Envelope bounds from Coulomb and oscillator tangents

(a) A particle in two dimensions has H = −∇² + V with V = r/2 + √r/2 (ħ²/2m = 1). E(n, ℓ) is the level with n radial nodes and angular momentum ℓ. Enclose E(0, 0), E(0, 8) and E(1, 0).
(b) As in (a), with V = 2r + √r/2.
(c) As in (a), with V = 4r + √r/2.

Bounds are rounded outwards (lower ones down, upper ones up). Percentage gaps come from the rounded numbers as printed.

(a) Here V′ = 1/2 + 1/(4√r), and
  (r²V′)′ = 3√r/8 + r ≥ 0
  (V′/r)′ = −3/(8r^(5/2)) − 1/(2r²) ≤ 0
So V is convex in −1/r and concave in r². It lies above each tangent A − Z/r, with levels A − Z²/(2n + 2ℓ + 1)², and below each tangent B + ω²r², with levels B + ω(4n + 2ℓ + 2).

E(0, 0). The best Coulomb contact solves r³V′ = 1/2, near r = 0.866. At r = 49/64, Z = r²V′ = 3773/8192 and A = V + rV′ = 91/64, so E ≥ 91/64 − (3773/8192)² > 1.20. For the oscillator r³V′ = 2 near 1.41. At r = 25/16, ω² = V′/(2r) = 28/125 and B = V − rV′/2 = 55/64, so E ≤ 55/64 + 2√(28/125) = 55/64 + 4√35/25 < 1.81.

E(0, 8). The best Coulomb contact solves r³V′ = 289/2, near r = 6.22. At r = 25/4, Z = r²V′ = 375/16 and A = V + rV′ = 65/8, so E ≥ 65/8 − (375/272)² > 6.22. For the oscillator r³V′ = 162 near 6.47. At r = 25/4, ω² = V′/(2r) = 6/125 and B = V − rV′/2 = 5/2, so E ≤ 5/2 + 18√(6/125) = 5/2 + 18√30/25 < 6.45.

E(1, 0). The best Coulomb contact solves r³V′ = 9/2, near r = 1.88. At r = 16/9, Z = r²V′ = 176/81 and A = V + rV′ = 25/9, so E ≥ 25/9 − (176/243)² > 2.25. For the oscillator r³V′ = 18 near 3.04. At r = 25/9, ω² = V′/(2r) = 117/1000 and B = V − rV′/2 = 95/72, so E ≤ 95/72 + 6√(117/1000) = 95/72 + 9√130/50 < 3.38.

The bounds, and their gap as a share of the state's kinetic energy, are
level | lower | upper | numerical (uncertified) | kinetic energy (uncertified) | gap
E(0, 0) | 1.20 | 1.81 | 1.656 | 0.461 | 132%
E(0, 8) | 6.22 | 6.45 | 6.380 | 1.92 | 12%
E(1, 0) | 2.25 | 3.38 | 3.138 | 0.911 | 124%

(b) Here V′ = 2 + 1/(4√r), and
  (r²V′)′ = 3√r/8 + 4r ≥ 0
  (V′/r)′ = −3/(8r^(5/2)) − 2/r² ≤ 0
So V is convex in −1/r and concave in r².

E(0, 0). The best Coulomb contact solves r³V′ = 1/2, near r = 0.599. At r = 9/16, Z = r²V′ = 189/256 and A = V + rV′ = 45/16, so E ≥ 45/16 − (189/256)² > 2.26. For the oscillator r³V′ = 2 near 0.961. At r = 1, ω² = V′/(2r) = 9/8 and B = V − rV′/2 = 11/8, so E ≤ 11/8 + 2√(9/8) = 11/8 + 3√2/2 < 3.50.

E(0, 8). The best Coulomb contact solves r³V′ = 289/2, near r = 4.08. At r = 4, Z = r²V′ = 34 and A = V + rV′ = 35/2, so E ≥ 35/2 − 2² = 27/2 = 13.5. For the oscillator r³V′ = 162 near 4.24. At r = 441/100, ω² = V′/(2r) = 2225/9261 and B = V − rV′/2 = 2079/400, so E ≤ 2079/400 + 18√(2225/9261) < 14.03.

E(1, 0). The best Coulomb contact solves r³V′ = 9/2, near r = 1.27. At r = 49/36, Z = r²V′ = 10633/2592 and A = V + rV′ = 455/72, so E ≥ 455/72 − (10633/7776)² > 4.44. For the oscillator r³V′ = 18 near 2.02. At r = 9/4, ω² = V′/(2r) = 13/27 and B = V − rV′/2 = 45/16, so E ≤ 45/16 + 6√(13/27) = 45/16 + 2√39/3 < 6.98.

The bounds, and their gap as a share of the state's kinetic energy, are
level | lower | upper | numerical (uncertified) | kinetic energy (uncertified) | gap
E(0, 0) | 2.26 | 3.50 | 3.213 | 0.996 | 124%
E(0, 8) | 13.50 | 14.03 | 13.878 | 4.46 | 12%
E(1, 0) | 4.44 | 6.98 | 6.491 | 2.05 | 124%

(c) Here V′ = 4 + 1/(4√r), and
  (r²V′)′ = 3√r/8 + 8r ≥ 0
  (V′/r)′ = −3/(8r^(5/2)) − 4/r² ≤ 0
So V is convex in −1/r and concave in r².

E(0, 0). The best Coulomb contact solves r³V′ = 1/2, near r = 0.486. At r = 4/9, Z = r²V′ = 70/81 and A = V + rV′ = 73/18, so E ≥ 73/18 − (70/81)² = 43417/13122 > 3.30. For the oscillator r³V′ = 2 near 0.776. At r = 25/36, ω² = V′/(2r) = 387/125 and B = V − rV′/2 = 245/144, so E ≤ 245/144 + 2√(387/125) < 5.23.

E(0, 8). The best Coulomb contact solves r³V′ = 289/2, near r = 3.27. At r = 81/25, Z = r²V′ = 108621/2500 and A = V + rV′ = 2727/100, so E ≥ 2727/100 − (108621/42500)² > 20.73. For the oscillator r³V′ = 162 near 3.40. At r = 81/25, ω² = V′/(2r) = 3725/5832 and B = V − rV′/2 = 1431/200, so E ≤ 1431/200 + 18√(3725/5832) < 21.55.

E(1, 0). The best Coulomb contact solves r³V′ = 9/2, near r = 1.02. At r = 1, Z = r²V′ = 17/4 and A = V + rV′ = 35/4, so E ≥ 35/4 − (17/12)² = 971/144 > 6.74. For the oscillator r³V′ = 18 near 1.62. At r = 16/9, ω² = V′/(2r) = 603/512 and B = V − rV′/2 = 73/18, so E ≤ 73/18 + 6√(603/512) = 73/18 + 9√134/16 < 10.57.

The bounds, and their gap as a share of the state's kinetic energy, are
level | lower | upper | numerical (uncertified) | kinetic energy (uncertified) | gap
E(0, 0) | 3.30 | 5.23 | 4.785 | 1.53 | 126%
E(0, 8) | 20.73 | 21.55 | 21.318 | 6.95 | 12%
E(1, 0) | 6.74 | 10.57 | 9.843 | 3.18 | 120%